Certifying the spin gap of a C₁₂H₁₂ non-Kekulé diradical with one hexagon in the Hubbard model

The molecule is C₁₂H₁₂, with the SMILES [CH2]C([CH2])=Cc1cccc(C=C)c1. Its 12 carbons, numbered in that order, have one π orbital each, and the 12 bonds are 1–2–3, 4–5–…–11, 2–4, 5–12 and 9–12. The Hamiltonian is H = −t Σ hᵢⱼ + U Σ nᵢ↑nᵢ↓, where hᵢⱼ = Σσ (c†ᵢσ cⱼσ + h.c.) hops along a bond. Here t = 1 and U = 3, so energies are in units of t.

For 12 π electrons in this finite lattice model, E(S) is the lowest energy with total spin S. Which spin lies lowest, and by how much?

Bounds are rounded outwards (lower ones down, upper ones up). Gaps and ratios come from the rounded numbers.

The Hückel levels are ±2.244, ±1.822, ±1.414, ±1.093, ±0.671 and 0 (twice), so 12 free electrons leave an open shell, with two in the two orbitals at 0. That level is spanned by |1⟩ − |3⟩ and 2|1⟩ − 2|4⟩ + |6⟩ − |8⟩ + |12⟩. Atoms 1, 3, 4, 6, 8, 10 and 12 form one sublattice, against five in the other, so Lieb's theorem gives S = 1, but not the size of the gap. The table has the first four of the seven possible spins.

S | multiplets | free electrons | E(S) ≤ (Lanczos vector)
0 | 226,512 | −14.49 | −7.835
1 | 382,239 | −14.49 | −8.092
2 | 196,625 | −13.15 | −7.355
3 | 44,044 | −10.96 | −6.092

The trial states suggest Δ = E(0) − E(1) ≈ 0.257, but a positive lower bound on Δ needs a lower bound on E(0) above −8.092. We minimize ⟨H⟩ over moments for which ⟨A†B⟩ is a positive semidefinite matrix, and verify the dual solution in interval arithmetic. The sector enters as ⟨A†Z⟩ = 0 for Z = Σnᵢ − 12 and the total Sᶻ − S and S⁺, which annihilate a multiplet's top state. Moments are averaged over particle–hole conjugation and the symmetry (1↔3). Rung 0 draws A and B from 1, cᵢσ, nᵢ, nᵢ↑nᵢ↓, cᵢ↑cᵢ↓ and the spins Sᵢ, and each later rung adds a family, all together with adjoints, spin-rotated images and i ↔ j.

rung | added | moments | seconds | E(0) ≥ | E(1) ≥ | Δ ≥ | Δ ≤
0 | – | 265 and 469 | 0.3 | −14.489 | −14.489 | −6.397 | 6.654
1 | nᵢ↓cᵢ↑ on the 12 atoms | 346 and 636 | 0.4 | −9.039 | −8.789 | −0.947 | 0.954
2 | Sᶻᵢcⱼ↑ + S⁻ᵢcⱼ↓ on the 12 bonds | 644 and 1273 | 3.2 | −8.456 | −8.374 | −0.364 | 0.539
3 | Sᶻᵢcₖ↑ + S⁻ᵢcₖ↓ on the 15 pairs i, k two bonds apart | 1282 and 2633 | 12 | −8.273 | −8.272 | −0.181 | 0.437
4 | c†ᵢσ cⱼσ′ and cᵢσ cⱼσ′ on the 12 bonds | 1635 and 3412 | 24 | −8.263 | −8.265 | −0.171 | 0.430

No rung proves Δ > 0: the last leaves 0.428 between the bounds on E(0), which is 1.7 times the expected gap. The differences of each rung's two lower bounds, −0.250, −0.082, −0.001 and 0.002 from rung 1 on, are only estimates, and rungs 1, 2 and 3 have the sign opposite to the trial states'.

Fixing Sᶻ = 0 alone could never prove this order, since the triplet has such a component too. At rung 2 the bound with no condition on the spin is −8.482, against −8.456 for S = 0.

Some uncertified moments at rung 4, beside the symmetry-averaged trial states', are:

moment | S = 0, optimum | S = 0, trial | S = 1, optimum | S = 1, trial
⟨Sᶻ₁⟩ | 0.000 | 0.000 | 0.356 | 0.365
⟨Sᶻ₂⟩ | 0.000 | 0.000 | −0.112 | −0.128
⟨Sᶻ₄⟩ | 0.000 | 0.000 | 0.255 | 0.296
⟨Sᶻ₅⟩ | 0.000 | 0.000 | −0.048 | −0.067
⟨Sᶻ₆⟩ | 0.000 | 0.000 | 0.079 | 0.091
⟨Sᶻ₇⟩ | 0.000 | 0.000 | −0.025 | −0.045
⟨Sᶻ₈⟩ | 0.000 | 0.000 | 0.066 | 0.079
⟨Sᶻ₉⟩ | 0.000 | 0.000 | −0.019 | −0.039
⟨h₁₂⟩ | 1.006 | 1.170 | 1.012 | 1.028
⟨h₂₄⟩ | 0.956 | 0.387 | 0.948 | 0.916
⟨h₄₅⟩ | 0.958 | 1.107 | 0.905 | 0.863
⟨h₅₆⟩ | 0.987 | 0.909 | 1.012 | 1.033
⟨h₅,₁₂⟩ | 1.013 | 0.931 | 1.040 | 1.053
⟨h₆₇⟩ | 1.202 | 1.211 | 1.181 | 1.189
⟨h₇₈⟩ | 1.134 | 1.114 | 1.153 | 1.159
⟨h₈₉⟩ | 1.036 | 1.026 | 1.055 | 1.076
electrons per orbital at −1.093 | 1.851 | 1.826 | 1.842 | 1.841
electrons per orbital at −0.671 | 1.768 | 1.762 | 1.758 | 1.780
electrons per orbital at 0.000 | 1.000 | 1.000 | 1.000 | 1.000
electrons per orbital at 0.671 | 0.232 | 0.238 | 0.242 | 0.220

For other values of U the first rungs give these lower bounds on Δ.

U | E(1) ≤ | E(0) ≤ | difference | rung 1 | rung 2
1 | −11.943 | −11.772 | 0.171 | −0.299 | −0.102
2 | −9.814 | −9.567 | 0.247 | −0.641 | −0.231
4 | −6.745 | −6.514 | 0.231 | −1.161 | −0.463
8 | −3.833 | −3.705 | 0.128 | −1.267 | −0.487
16 | −1.994 | −1.928 | 0.066 | −0.861 | −0.296